Is there a bond in the 4fπu state of an electron and the charges 1.5 and 1.5?

An electron in ℝ³ has H = −½Δ − 1.5/r_A − 1.5/r_B in atomic units, with A and B fixed R apart. In ξ = (r_A+r_B)/R and η = (r_B−r_A)/R, the level that becomes 4f in the united atom, 4fπu, has axial angular momentum m = 1, no node in ξ and 2 nodes in η. With its energy E(R), does W = E + 2.25/R have a well, or dip under its limit at infinite R?

Bounds are rounded outwards (lower ones down, upper ones up), with the well's depth rounded down and distances after "good to" up. The percentage comes from the printed numbers.

At large R, 4fπu becomes the symmetric pair of n = 3 parabolic states with n₁ = 0, n₂ = 1, at −1/8. There W ≈ −1/8 + 3/(4R) − 9/(2R²) + 6/R³ (uncertified), which repels at long range through the charges 1.5 and 0.5 of the fragments.

With E = −2p²/R², 2r_Ar_B(H−E) is the sum of X = −∂(ξ²−1)∂ + 1/(ξ²−1) + p²(ξ²−1) − 3Rξ on ξ > 1 and Y = −∂(1−η²)∂ + 1/(1−η²) + p²(1−η²) on |η| < 1. X's lowest eigenvalue α and Y's third β grow with p and cancel at the level, so 4fπu lies above a trial energy exactly when α + β > 0 there. On Laguerre and Legendre series, X and Y are diagonal plus a sum of squares. Dropping the squares beyond a cut gives exact floors under α and β, and zeroing the coefficients beyond it gives ceilings.
An uncertified scan of the curve suggests three distances, and their energies the trial value W = −0.1065, where p² = 1.125R + 0.05325R²:
R = 10, p² ≈ 16.575: α ≥ −19.7 and β ≥ 21.7, so α + β ≥ 2.
R = 15, p² ≈ 28.856: α ≤ −30.60 and β ≤ 30.59, so α + β ≤ −0.01.
R = 20, p² ≈ 43.800: α ≥ −41.35 and β ≥ 41.37, so α + β ≥ 0.02.
So W is under −0.1065 at 15 but above it at 10 and 20, and has a minimum between. Shorter cuts at N Laguerre and L Legendre terms of the right parity show how many that takes:
N | L | W(10) ≥ | W(15) ≤ | W(20) ≥ | well? | time
2 | 3 | −0.08359 | −0.10561 | −0.13457 | undecided | 8 ms
2 | 4 | −0.07955 | −0.10650 | −0.10944 | undecided | 7 ms
3 | 5 | −0.07846 | −0.10661 | −0.10642 | yes | 7 ms
3 | 6 | −0.07846 | −0.10661 | −0.10638 | yes | 7 ms

Closer triples narrow it. W(17) is at least 0.00012 under W(16) and 0.00020 under W(18). W(16.8) is at least 7.4×10⁻⁶ under W(16.6) and 6.7×10⁻⁶ under W(17). W(16.8) is at least 7.8×10⁻⁸ under W(16.78) and 6.3×10⁻⁸ under W(16.82). So a minimum lies within 0.02 of 16.8, where W ≤ −0.1074.

Here are more enclosures along 4fπu. The kinetic energy T, and W's slope, which the virial theorem gives as −(W+T)/R from unrounded values, are uncertified.
R | E | W + 1/8 | T | slope
10 | [−0.3035, −0.3034] | [0.0465, 0.0466] | 0.222 | −0.014
13 | [−0.2755, −0.2754] | [0.0225, 0.0227] | 0.149 | −0.0036
17 | [−0.2398, −0.2397] | [0.0175, 0.0177] | 0.106 | 6.7×10⁻⁵
21 | [−0.2131, −0.2130] | [0.0190, 0.0192] | 0.0969 | 0.00043
25.5 | [−0.1932, −0.1931] | [0.0200, 0.0202] | 0.105 | −4×10⁻⁶
42 | [−0.1633, −0.1632] | [0.0152, 0.0154] | 0.122 | −0.00030

To cover the gaps between these points, note that the product RE falls as R grows, with slope −T. So a floor under E at R keeps W ≥ −0.1095 inwards as far as (RE + 2.25)/(−0.1095):
E(25.5) ≥ −0.1932 gives RW ≥ −2.6766, good to 24.5.
E(24.5) ≥ −0.1968 gives RW ≥ −2.5716, good to 23.5.
E(23.5) ≥ −0.2009 gives RW ≥ −2.47115, good to 22.57.
E(22.57) ≥ −0.2051 gives RW ≥ −2.379107, good to 21.73.
E(21.73) ≥ −0.2092 gives RW ≥ −2.295916, good to 20.97.
E(20.97) ≥ −0.2133 gives RW ≥ −2.222901, good to 20.31.
E(20.31) ≥ −0.2171 gives RW ≥ −2.159301, good to 19.72.
E(19.72) ≥ −0.2206 gives RW ≥ −2.100232, good to 19.19.
E(19.19) ≥ −0.224 gives RW ≥ −2.04856, good to 18.71.
E(18.71) ≥ −0.2273 gives RW ≥ −2.002783, good to 18.3.
In all, 29 steps reach 0, the shortest 0.30 long at R = 16.6. W ≥ −0.1078 takes 76 steps (0.7 s). W ≥ −0.10747 takes 198 steps (1.6 s).

So the least W for R ≤ 25.5 is in [−0.10747, −0.1074], a gap of 2.8% of the depth 0.00250 that comes next. Leaving the well outwards costs at least 0.00250 hartree, as W(25.5) ≥ −0.1049. Its bottom is at least 0.017 above −1/8, so this well is only metastable.